Ground-state bootstrap of four capacitively coupled Josephson junctions

Superconducting islands 1, 2, 3 and 4 and the ground, 0, are joined by the junctions 1–3, 1–4 (area 0.5), 2–0 and 3–0 (area 0.5). A junction of the default area, 1, has capacitance C and Josephson energy 2, in units of e²/2C. A further capacitance C joins each of 1–2, 2–3 and 3–4. H = 4nᵀc⁻¹n + V, where c is the capacitance matrix in units of C, nⱼ = −i ∂/∂φⱼ counts Cooper pairs, with no cut-off, and
  V = −2 cos φ₂ − cos φ₃ − cos(φ₁ − φ₄) − 2 cos(φ₁ − φ₃).
Bound the ground energy E₀ on both sides.

Bounds, including derived ones, are rounded outwards (lower ones down, upper ones up). Gaps and growth factors come from the printed numbers.

Here c = [2.5, −1, −1, −0.5; −1, 3, −1, 0; −1, −1, 3.5, −1; −0.5, 0, −1, 1.5], so the charging energy is 4.5n₁² + 5n₁n₂ + 6n₁n₃ + 7n₁n₄ + 2.9n₂² + 4.4n₂n₃ + 4.6n₂n₄ + 3.6n₃² + 6.8n₃n₄ + 6.1n₄². The ground state is invariant under (φ₁, φ₂, φ₃, φ₄) → (−φ₁, −φ₂, −φ₃, −φ₄). For an angle θ, write i[H, θ] = 2κm with [θ, m] = i, and V′ = i[m, V]. The stationarity of m sin tθ is the recursion 2κt⟨m cos tθ m⟩ = ⟨V′ sin tθ⟩ − ½κt³⟨cos tθ⟩. For instance, at t = 1:
  θ = φ₁ − φ₄: κ = 3.6, m = (5n₁ + n₂ − 2n₃ − 13n₄)/18, V′ = (sin φ₂ − sin φ₃ + 9 sin(φ₁ − φ₄) + 7 sin(φ₁ − φ₃))/9
    ⟨m cos θ m⟩ = (45 − 162⟨cos(φ₁ − φ₄)⟩ + 35⟨cos(φ₃ − φ₄)⟩ − 5⟨cos(φ₁ + φ₂ − φ₄)⟩ + 5⟨cos(φ₁ + φ₃ − φ₄)⟩ − 5⟨cos(φ₁ − φ₃ − φ₄)⟩ + 5⟨cos(φ₁ − φ₂ − φ₄)⟩ − 45⟨cos(2φ₁ − 2φ₄)⟩ − 35⟨cos(2φ₁ − φ₃ − φ₄)⟩)/648
  θ = φ₁ − φ₃: κ = 2.1, m = (15n₁ + 3n₂ − 6n₃ + n₄)/21, V′ = (6 sin φ₂ − 6 sin φ₃ + 14 sin(φ₁ − φ₄) + 42 sin(φ₁ − φ₃))/21
    ⟨m cos θ m⟩ = (420 + 60⟨cos φ₁⟩ − 441⟨cos(φ₁ − φ₃)⟩ + 140⟨cos(φ₃ − φ₄)⟩ − 60⟨cos(φ₁ + φ₂ − φ₃)⟩ − 60⟨cos(φ₁ − 2φ₃)⟩ + 60⟨cos(φ₁ − φ₂ − φ₃)⟩ − 140⟨cos(2φ₁ − φ₃ − φ₄)⟩ − 420⟨cos(2φ₁ − 2φ₃)⟩)/1764

For a real periodic F, H is the local energy ε = (H exp F)/exp F plus a positive form in the operators ∂ⱼ − ∂ⱼF. Take
  F = 0.4 cos φ₂ + 0.2 cos φ₃ + 0.2 cos(φ₁ − φ₄) + 0.5 cos(φ₁ − φ₃)
  ∂₁F = −0.2 sin(φ₁ − φ₄) − 0.5 sin(φ₁ − φ₃)
  ∂₂F = −0.4 sin φ₂
  ∂₃F = −0.2 sin φ₃ + 0.5 sin(φ₁ − φ₃)
  ∂₄F = 0.2 sin(φ₁ − φ₄)
  ε = −0.6385 − 0.06 cos φ₁ − 0.84 cos φ₂ − 0.28 cos φ₃ − 0.28 cos(φ₁ − φ₄) − 0.95 cos(φ₁ − φ₃) + 0.232 cos 2φ₂ + 0.176 cos(φ₂ + φ₃) − 0.176 cos(φ₂ − φ₃) + 0.072 cos 2φ₃ − 0.14 cos(φ₃ − φ₄) + 0.016 cos(φ₁ + φ₂ − φ₄) + 0.06 cos(φ₁ + φ₂ − φ₃) − 0.016 cos(φ₁ + φ₃ − φ₄) + 0.016 cos(φ₁ − φ₃ − φ₄) + 0.06 cos(φ₁ − 2φ₃) − 0.016 cos(φ₁ − φ₂ − φ₄) − 0.06 cos(φ₁ − φ₂ − φ₃) + 0.072 cos(2φ₁ − 2φ₄) + 0.14 cos(2φ₁ − φ₃ − φ₄) + 0.2625 cos(2φ₁ − 2φ₃)
A sum of squares proves ε ≥ −2.7, so E₀ ≥ −2.7.

At level L, an operator O combines products of up to L of V's exponentials, and of up to L − 1 with one nⱼ. Every state has ⟨O†O⟩ ≥ 0, and the ground state is stationary and has ⟨O†[H, O]⟩ ≥ 0 too. The least and greatest ⟨H⟩ that they allow bound E₀, by exactly checked semidefinite duals. The gap is from the lower bound to the best trial energy, relative to the energy gained from V, −E₀ ≈ 1.64.

L | operators | lower, from ⟨O†O⟩ alone | lower | upper | gap | seconds
1 | 13 | −2.30 | −1.99 | none | 0.22 | 0.1
2 | 77 | −1.699 | −1.650 | 1.92 | 0.0079 | 34

Trial states give E₀ ≤ −0.76 (a product state) and E₀ ≤ −1.637 (all |nⱼ| ≤ 6). With constraints left out at level 2:

restriction | lower | distance from the best trial energy grows by
no product of two exponentials | −1.725 | ×6.8
no new operator uses φ₁ − φ₄ | −1.686 | ×3.8
no new operator uses φ₃ | −1.714 | ×5.9

The constraints bound other means too. The last two columns are uncertified.

mean of | certified at level 2, with ⟨H⟩ ≤ the trial energy | an optimum of ⟨O†O⟩ ≥ 0 at level 1 | product state
cos(φ₁ − φ₃) | [0.582, 0.647] | 0.65 | 0.048
cos(φ₁ − φ₄) | [0.259, 0.326] | 0.43 | 0.0035
cos φ₂ | [0.502, 0.575] | 0.60 | 0.51
cos φ₃ | [0.283, 0.377] | 0.47 | 0.32

O = 0.2 sin φ₂ − 0.2 sin φ₃ + 0.3 sin(φ₁ − φ₄) − sin(φ₁ − φ₃) has zero mean, ⟨O[H, O]⟩ ≤ 1.3 and ⟨O²⟩ ≥ 0.423, so E₁ − E₀ ≤ 3.074 (diagonalization gives 1.708). Second-order perturbation theory gives −1.920, which is provably too low. The harmonic approximation min V + ½Σω, with min V ≈ −6 and ω ≈ 1.44, 2, 3.51, 4, gives −0.525, which is provably too high.